The critical coupling of a confined well in three dimensions

(a) A particle in three dimensions is kept in r < 1, with ψ = 0 at r = 1. It has H = p² − λv, with ħ = 1 and v = r². Enclose the coupling λ₁ above which it has a negative level with angular momentum ℓ = 1.
(b) As in (a), with v = r³.
(c) As in (a), with v = r⁴.

Bounds are rounded outwards (lower ones down, upper ones up), and β is rounded up. Gaps and percentages come from the rounded numbers as printed.

(a) Writing ψ = rYf(r), with Y a spherical harmonic, makes f a radial function in 5 dimensions, with ∇²f = f″ + 4f′/r and weight r⁴. The wall sets f(1) = 0. Let G invert f ↦ −∇²f; here Grⁿ = (1 − rⁿ⁺²)/((n + 2)(n + 5)). Then 1/λ₁ is the top eigenvalue of the positive Birman–Schwinger operator K = Gv. The trace of K is (Gv)(0) = 1/28, so λ₁ ≥ 28.

For f > 0 and g = Kf, −∇²g = vf, so Barta's inequality and the Rayleigh quotient of g give inf f/g ≤ λ₁ ≤ ∫vfg/∫vg². Integrals use ∫rⁿ = 1/(n + 5) with the weight.

With f = 1, vf = r² and g = (1/28)h, where h = 1 − r⁴.
  (1 − r)(1 + r)(1 + r²)(f/g − 28) = 28r⁴ ≥ 0
  ∫vfh = 1/7 − 1/11 = 4/77
  ∫vh² = 1/7 − 2/11 + 1/15 = 32/1155
So λ₁ ≥ 28 and λ₁ ≤ 28·(4/77)/(32/1155) = 105/2 = 52.5.

With f = 1 − r⁴, vf = r² − r⁶ and g = (1/616)h, where h = 15 − 22r⁴ + 7r⁸.
  (15 − 7r⁴)(f/g − 41) = 1 + 287r⁴ ≥ 0
  ∫vfh = 15/7 − 37/11 + 29/15 − 7/19 = 7552/21945
  ∫vh² = 225/7 − 60 + 694/15 − 308/19 + 49/23 = 198656/45885
So λ₁ ≥ 41 and λ₁ ≤ 616·(7552/21945)/(198656/45885) = 9499/194 < 48.97.

By the trace, K's other eigenvalues are at most 1/28 − 194/9499 ≤ 0.016 = β. This f has ∫vf² = 1/7 − 2/11 + 1/15 = 32/1155, and Temple's inequality for K gives λ₁ ≥ (∫vfg − β∫vf²)/(∫vg² − β∫vfg) = (944/1689765 − 0.016·(32/1155))/(3104/272052165 − 0.016·(944/1689765)) = 245203/5252 > 46.68.

So 46.68 ≤ λ₁ ≤ 48.97, a gap of 4.7% of λ₁ itself. Numerically (uncertified) λ₁ ≈ 48.749. On the same scale the lower bounds 28.00, 28.00, 41.00 and 46.68 miss it by 43%, 43%, 16% and 4.2%, and the upper bounds 52.50 and 48.97 by 7.7% and 0.45%.

(b) The trace of K is (Gv)(0) = 1/40, so λ₁ ≥ 40.

With f = 1, vf = r³ and g = (1/40)h, where h = 1 − r⁵.
  (1 − r)(1 + r + r² + r³ + r⁴)(f/g − 40) = 40r⁵ ≥ 0
  ∫vfh = 1/8 − 1/13 = 5/104
  ∫vh² = 1/8 − 2/13 + 1/18 = 25/936
So λ₁ ≥ 40 and λ₁ ≤ 40·(5/104)/(25/936) = 72.

With f = 1 − r⁵, vf = r³ − r⁸ and g = (1/520)h, where h = 9 − 13r⁵ + 4r¹⁰.
  (9 − 4r⁵)(f/g − 520/9) = 2080r⁵/9 ≥ 0
  ∫vfh = 9/8 − 22/13 + 17/18 − 4/23 = 4375/21528
  ∫vh² = 81/8 − 18 + 241/18 − 104/23 + 4/7 = 18125/11592
So λ₁ ≥ 520/9 > 57.77 and λ₁ ≤ 520·(4375/21528)/(18125/11592) = 1960/29 < 67.59.

By the trace, K's other eigenvalues are at most 1/40 − 29/1960 ≤ 0.011 = β. This f has ∫vf² = 1/8 − 2/13 + 1/18 = 25/936, and Temple's inequality for K gives λ₁ ≥ (∫vfg − β∫vf²)/(∫vg² − β∫vfg) = (875/2238912 − 0.011·(25/936))/(725/125379072 − 0.011·(875/2238912)) = 10136/155 > 65.39.

So 65.39 ≤ λ₁ ≤ 67.59, a gap of 3.3% of λ₁ itself. Numerically (uncertified) λ₁ ≈ 67.344. On the same scale the lower bounds 40.00, 40.00, 57.77 and 65.39 miss it by 41%, 41%, 14% and 2.9%, and the upper bounds 72.00 and 67.59 by 6.9% and 0.37%.

(c) The trace of K is (Gv)(0) = 1/54, so λ₁ ≥ 54.

With f = 1, vf = r⁴ and g = (1/54)h, where h = 1 − r⁶.
  (1 − r)(1 + r)(1 − r + r²)(1 + r + r²)(f/g − 54) = 54r⁶ ≥ 0
  ∫vfh = 1/9 − 1/15 = 2/45
  ∫vh² = 1/9 − 2/15 + 1/21 = 8/315
So λ₁ ≥ 54 and λ₁ ≤ 54·(2/45)/(8/315) = 189/2 = 94.5.

With f = 1 − r⁶, vf = r⁴ − r¹⁰ and g = (1/540)h, where h = 7 − 10r⁶ + 3r¹².
  (7 − 3r⁶)(f/g − 540/7) = 1620r⁶/7 ≥ 0
  ∫vfh = 7/9 − 17/15 + 13/21 − 1/9 = 16/105
  ∫vh² = 49/9 − 28/3 + 142/21 − 20/9 + 3/11 = 640/693
So λ₁ ≥ 540/7 > 77.142 and λ₁ ≤ 540·(16/105)/(640/693) = 891/10 = 89.1.

With f = 7 − 10r⁶ + 3r¹², vf = 7r⁴ − 10r¹⁰ + 3r¹⁶ and g = (1/378)h, where h = 31 − 49r⁶ + 21r¹² − 3r¹⁸.
  (31 − 18r⁶ + 3r¹²)(f/g − 256/3) = 2/3 + 402r⁶ − 256r¹² = r⁶(1 − r²)(256 + 256r² + 256r⁴) + 146r⁶ + 2/3 ≥ 0
  ∫vfh = 217/9 − 653/15 + 730/21 − 14 + 31/11 − 3/13 = 176896/45045
  ∫vh² = 961/9 − 3038/15 + 529/3 − 748/9 + 245/11 − 42/13 + 1/5 = 7168/429
So λ₁ ≥ 256/3 > 85.333 and λ₁ ≤ 378·(176896/45045)/(7168/429) = 6219/70 < 88.843.

By the trace, K's other eigenvalues are at most 1/54 − 70/6219 ≤ 0.0073 = β. This f has ∫vf² = 49/9 − 28/3 + 142/21 − 20/9 + 3/11 = 640/693, and Temple's inequality for K gives λ₁ ≥ (∫vfg − β∫vf²)/(∫vg² − β∫vfg) = (88448/8513505 − 0.0073·(640/693))/(256/2189187 − 0.0073·(88448/8513505)) > 88.750.

So 88.750 ≤ λ₁ ≤ 88.843, a gap of 0.10% of λ₁ itself. Numerically (uncertified) λ₁ ≈ 88.8264. On the same scale the lower bounds 54.000, 54.000, 77.142, 85.333 and 88.750 miss it by 39%, 39%, 13%, 3.9% and 0.086%, and the upper bounds 94.500, 89.100 and 88.843 by 6.4%, 0.31% and 0.019%.